Contact forces on a line: energy bounds for AAB, ABB and AABB with masses 2 : 3

Particles on a continuous line, at zero total momentum, have H = Σpᵢ²/2mᵢ − Σgᵢⱼ δ(xᵢ − xⱼ), with ħ = 1, masses m_A = 2 and m_B = 3, and couplings g_AA = 1, g_AB = 4 and g_BB = 2. Like particles are bosons. Bound the bottom E of the spectrum of AAB, ABB and AABB, and test its stability.

Bounds given as decimals are rounded outwards (lower ones down, upper ones up), and decimal values of ε down. Percentages come from the printed numbers.

Pairs. If the kinetic energy is shared out as Σaᵢⱼpᵢⱼ², with pᵢⱼ conjugate to xᵢ − xⱼ, each attractive pair contributes at least −g²/4a. With μ the reduced mass, the naive a = 1/[2μ(N − 1)], for N particles, drops the pairs' overall motion, and Hall and Post's a = (mᵢ + mⱼ)/(2μΣm) does not. Their optimized version also mixes spectators' momenta into each pᵢⱼ (particles are numbered alphabetically). Percentages are gaps to the best upper bound, relative to its size.
For AAB, the attractive pairs AA and AB get a = (1/4, 5/24) and E ≥ −1 + 2 × (−96/5) = −197/5 (73%), or a = (2/7, 25/84) and E ≥ −7/8 + 2 × (−336/25) ≥ −27.76 (22%). With p₁₂ = (p₁ − p₂)/2 and p₁₃ = (p₁ − p₃)/2 − (7/30)p₂, the shares can be a = (0.10895, 0.36357), rounded down, and E ≥ −24.30 (6.8%).
For ABB, the attractive pairs AB and BB get a = (5/24, 1/6) and E ≥ 2 × (−96/5) − 6 = −222/5 (54%), or a = (25/96, 1/4) and E ≥ 2 × (−384/25) − 4 = −868/25 (21%). With p₁₂ = (p₁ − p₂)/2 + (1/32)p₃ and p₂₃ = (p₂ − p₃)/2, the shares can be a = (0.3090, 0.1588), rounded down, and E ≥ −32.19 (12%).
For AABB, the attractive pairs AA, AB and BB get a = (1/6, 5/36, 1/9) and E ≥ −3/2 + 4 × (−144/5) − 9 = −1257/10 (99%), or a = (1/5, 5/24, 1/5) and E ≥ −5/4 + 4 × (−96/5) − 5 = −1661/20 (32%). With p₁₂ = (p₁ − p₂)/2, p₁₃ = (p₁ − p₃)/2 − (3/20)p₂ − (1/20)p₄ and p₃₄ = (p₃ − p₄)/2, the shares can be a = (0.06532, 0.2572, 0.1250), rounded down, and E ≥ −74.04 (17%).

Orderings. Cut space into the orderings of the particles, and split each contact's g into shares y and y′ for the two orderings that meet there. In one ordering, give the particles numbers u that step up by y from left to right. Completing the squares |∂ᵢΨ + 2mᵢuᵢΨ|², with Σmu shifted to 0, absorbs those shares and leaves the energy ε = −2[Σmu² − (Σmu)²/Σm], so E ≥ min ε. One choice is y = g/2. Another is Barta's, 2mᵢuᵢ = −∂ᵢ ln ψ for ψ = exp(−Σκᵢⱼ|xᵢ − xⱼ|) with κ = μg, and then ε is ψ's local energy. Mirror images are counted together.
For AAB, κ = 1 (AA) and 24/5 (AB).
ordering | ε for y = g/2 | 2mu from ψ | its ε
AAB | −125/7 | −29/5, −19/5, 48/5 | −1369/50
ABA | −32 | −29/5, 0, 29/5 | −841/50
Halving is limited by ABA, where u = (0, 2, 4) and E ≥ −2[44 − 14²/7] = −32 (41%). Barta's choice is limited by AAB, and gives E ≥ −1369/50 (20%).
For ABB, κ = 24/5 (AB) and 3 (BB).
ordering | ε for y = g/2 | 2mu from ψ | its ε
ABB | −87/4 | −48/5, 9/5, 39/5 | −843/25
BAB | −48 | −39/5, 0, 39/5 | −507/25
Halving is limited by BAB, where u = (0, 2, 4) and E ≥ −2[56 − 16²/8] = −48 (67%). Barta's choice is limited by ABB, and gives E ≥ −843/25 (17%).
For AABB, κ = 1 (AA), 24/5 (AB) and 3 (BB).
ordering | ε for y = g/2 | 2mu from ψ | its ε
AABB | −199/5 | −53/5, −43/5, 33/5, 63/5 | −803/10
ABAB | −496/5 | −53/5, −3, 1, 63/5 | −563/10
ABBA | −53 | −53/5, −3, 3, 53/5 | −2959/50
BAAB | −245/4 | −63/5, −1, 1, 63/5 | −2671/50
Halving is limited by ABAB, where u = (0, 2, 4, 6) and E ≥ −2[152 − 32²/10] = −496/5 (57%). Barta's choice is limited by AABB, and gives E ≥ −803/10 (27%).

Best shares. Maximizing min ε, with y + y′ ≥ g at each contact, is a convex problem, whose solution is rounded here. The last column compares its multipliers with the orderings' probabilities in the best one-term trial state, each rounded so that they add up to 1. For AAB:
ordering | y | ε | probability
AAB | 0.5, 2.31 | −22.97 | 0.607 / 0.570
ABA | 1.69, 1.69 | −22.85 | 0.393 / 0.430
So E ≥ −22.97, and with six decimals in y, E ≥ −22.93 (0.75%, 0.05 s).
For ABB:
ordering | y | ε | probability
ABB | 2.445, 1 | −29.02 | 0.679 / 0.643
BAB | 1.555, 1.555 | −29.02 | 0.321 / 0.357
So E ≥ −29.02 (0.73%, 0.01 s).
For AABB:
ordering | y | ε | probability
AABB | 0.5, 2.781, 1 | −63.35 | 0.310 / 0.279
ABAB | 1.962, 1.219, 1.754 | −63.33 | 0.344 / 0.358
ABBA | 2.246, 1, 2.246 | −63.33 | 0.210 / 0.212
BAAB | 2.038, 0.5, 2.038 | −63.32 | 0.136 / 0.151
So E ≥ −63.35, and with six decimals in y, E ≥ −63.34 (0.40%, 0.02 s).

Upper bounds. The state exp(−Σ c × gap between neighbours) is continuous if each rate c depends only on the two groups that the gap separates, and an ordering then has weight Π1/c, as does its mirror image.
For AAB, ψ has c = 29/5 (A|AB) and 48/5 (B|AA), and the weighted mean of its ε gives E ≤ −22.59. Rates (6.1, 9.2) give −22.72, and a sum of six such terms gives −22.76 (0.2 s).
For ABB, ψ has c = 48/5 (A|BB) and 39/5 (B|AB), and the weighted mean of its ε gives E ≤ −143/5. Rates (9.1, 8.2) give −28.76, and a sum of six such terms gives −28.81 (0.3 s).
For AABB, ψ has c = 53/5 (A|ABB), 63/5 (B|AAB), 96/5 (AA|BB) and 68/5 (AB|AB), and the weighted mean of its ε gives E ≤ −62.72. Rates (11, 13, 18, 14) give −62.79, and a sum of six such terms gives −63.09 (2.0 s).

Result. The same method bounds the fragments, whose energies are the break-up thresholds. For AAB, −22.93 ≤ E ≤ −22.76. The thresholds obey E(AB) ≥ −48/5 and E(AA) ≥ −1/2, so AAB is stable by at least 13. For ABB, −29.02 ≤ E ≤ −28.81. The thresholds obey E(AB) ≥ −48/5 and E(BB) ≥ −3, so ABB is stable by at least 19. For AABB, −63.34 ≤ E ≤ −63.09. The thresholds obey E(ABB) ≥ −29.02, E(AAB) ≥ −22.93, E(AB) + E(AB) ≥ −19.20 and E(BB) + E(AA) ≥ −3.50, so AABB is stable by at least 34.